Classical Heisenberg spins on the body-centred tetragonal lattice, with J₁, J₂ and J₃

The infinite body-centred tetragonal lattice consists of the integer points (x, y, z) with all three coordinates even or all odd, with metric R² = x² + y² + 3z². Each site has a classical unit vector S in three dimensions, and H = Σ J Sᵢ·Sⱼ, counting each pair once, with couplings labelled by symmetry class.

class | R² | example | pairs per site
1 | 4 | (0,0,0) to (2,0,0) | 2
2 | 5 | (0,0,0) to (1,1,1) | 4
3 | 8 | (0,0,0) to (2,2,0) | 2

Bound the ground-state energy per site, E₀, for (J₁, J₂, J₃) = (12, −12, −5), (10, −5, 7), (10, 8, 5) and (5, 5, −1).

Decimal bounds are rounded outwards (lower ones down, upper ones up). The field that saturates the spins is rounded up, and gaps come from the printed bounds.

The Luttinger–Tisza method relaxes |S| = 1 on every site to ⟨|S|²⟩ = 1 on average. The energy is then a quadratic form in Fourier modes, so E₀ ≥ min λ(k), where λ is Λ = ½ Σ J e^(ik·r), summed over the separations r. Here k·r = ux + vy + wz.
Λ = J₁(cos 2u + cos 2v) + 4J₂ cos u cos v cos w + 2J₃ cos 2u cos 2v

Symmetric points of the zone give:
k₁ = (0°, 0°, 0°): 2J₁ + 4J₂ + 2J₃
k₂ = (90°, 90°, 0°): 2J₃ − 2J₁
k₃ = (90°, 0°, 90°): −2J₃
k₄ = (0°, 0°, 180°): 2J₁ − 4J₂ + 2J₃
k₅ = (90°, 90°, 90°): 2J₃ − 2J₁

For (12, −12, −5), in terms of each class's mean C = ⟨Sᵢ·Sⱼ⟩, the energy per site is E = 24C₁ − 48C₂ − 10C₃ ≥ −82. A squared sum of the spins a, b, c, … of a cluster is never negative, and averaging it over the cluster's symmetry images constrains these means. Brackets give the classes of its pairs. Elaborate squares can do better than simple ones, but are listed only where they match the best bound from λ.
On the tetrahedron a (0,0,0), b (2,0,0), c (1,−1,1), d (1,1,1) [ab, cd in class 1; ac, ad, bc, bd in 2], ⟨|a + b − c − d|²⟩ = 4 + 4C₁ − 8C₂, so L₁ = 1 + C₁ − 2C₂ ≥ 0. So E + 34 = 24L₁ + 10(1 − C₃) ≥ 0.
In floating point, λ = −34, −34, 10, 62, −34 at the symmetric points. The least found is −34, at k₁, k₂ and k₅.
Collinear spins at azimuth k·r on the site at r, with k = (0°, 0°, 0°), all at polar angle 90° (as whenever none is given), have C = (1, 1, 1) and E = −34. So E₀ = −34. Relative to the size of the upper bound, the gaps were 141% (bonds) and 0 (squares).

For (10, −5, 7), E = 20C₁ − 20C₂ + 14C₃ ≥ −54.
On the 5-site cluster a (0,0,0), b (2,0,0), c (0,2,0), d (2,2,0), e (1,1,1) [ab, ac, bd, cd in 1; ae, be, ce, de in 2; ad, bc in 3], L₂ = ⟨|a + b + c + d − e|²⟩ = 5 + 8C₁ − 8C₂ + 4C₃ ≥ 0. So E + 33/2 = (5/2)L₂ + 4(1 + C₃) ≥ 0.
Here λ = 14, −6, −14, 54, −6 at the symmetric points. A numerical search suggests the line k = (q, 0, 0). Along it, with t = cos q, λ = 48t² − 20t − 14, which is least at t = 5/24, where it is −193/12. The least found is −193/12, at k = (78°, 0°, 0°). A grid of N steps along each reciprocal period misses at most B(2π/N)²/8, where B sums bounds on Λ's second derivatives in those phases. With B = 88, the grids N = 8, 64, 8192 (refined only where needed, in interval arithmetic) have the least λ = −14.0711, −16.0749, −16.0833, and so prove E₀ ≥ −20.9, −16.181, −16.0834.
Coplanar spins with k = (78°, 0°, 0°) have C = (0.04323, 0.20791, −0.91355) and E ≤ −16.0833. So −16.0834 ≤ E₀ ≤ −16.0833. The gaps were 236% (bonds), 2.6% (squares) and 0.00062% (Luttinger–Tisza, all from the grid and rounding). The lower bound used only ⟨|S|²⟩ = 1, so it holds for every mode. The uniform mode has eigenvalue 14, so at magnetization M, E ≥ −16.0834 + 30.0834M², and a field h ≥ 60.17, which adds −hM, saturates the spins.

For (10, 8, 5), E = 20C₁ + 32C₂ + 10C₃ ≥ −62.
On the sites of L₂, ⟨|a + b + c + d + 2e|²⟩ = 8 + 8C₁ + 16C₂ + 4C₃, so L₃ = 2 + 2C₁ + 4C₂ + C₃ ≥ 0.
On the sites of L₂, L₄ = ⟨|a + b + c + d + e|²⟩ = 5 + 8C₁ + 8C₂ + 4C₃ ≥ 0. So E + 17 = 6L₃ + L₄ ≥ 0.
Here λ = 62, −10, −10, −2, −10 at the symmetric points. The least found is −82/5, at k = (117.3°, 29.4°, 0°). With B = 104, the grids N = 8, 64, 2048 have the least λ = −16.3137, −82/5, −82/5, and so prove E₀ ≥ −24.4, −16.53, −16.4002, in 2 s.
Coplanar spins with k = (180°, 66.4°, 0°) have C = (0.160279, −0.400349, −0.679441) and E ≤ −16.3999. So −16.4002 ≤ E₀ ≤ −16.3999. The gaps were 278% (bonds), 3.7% (squares) and 0.0018% (Luttinger–Tisza, all from the grid and rounding).

For (5, 5, −1), E = 10C₁ + 20C₂ − 2C₃ ≥ −32.
On the sites of L₁, ⟨|a + b + c + d|²⟩ = 4 + 4C₁ + 8C₂, so L₅ = 1 + C₁ + 2C₂ ≥ 0. So E + 12 = 10L₅ + 2(1 − C₃) ≥ 0.
Here λ = 28, −12, 2, −12, −12 at the symmetric points. The least found is −12, at k₂, k₄ and k₅.
Collinear spins with k = (0°, 0°, 180°) have C = (1, −1, 1) and E = −12. So E₀ = −12. The gaps were 167% (bonds) and 0 (squares).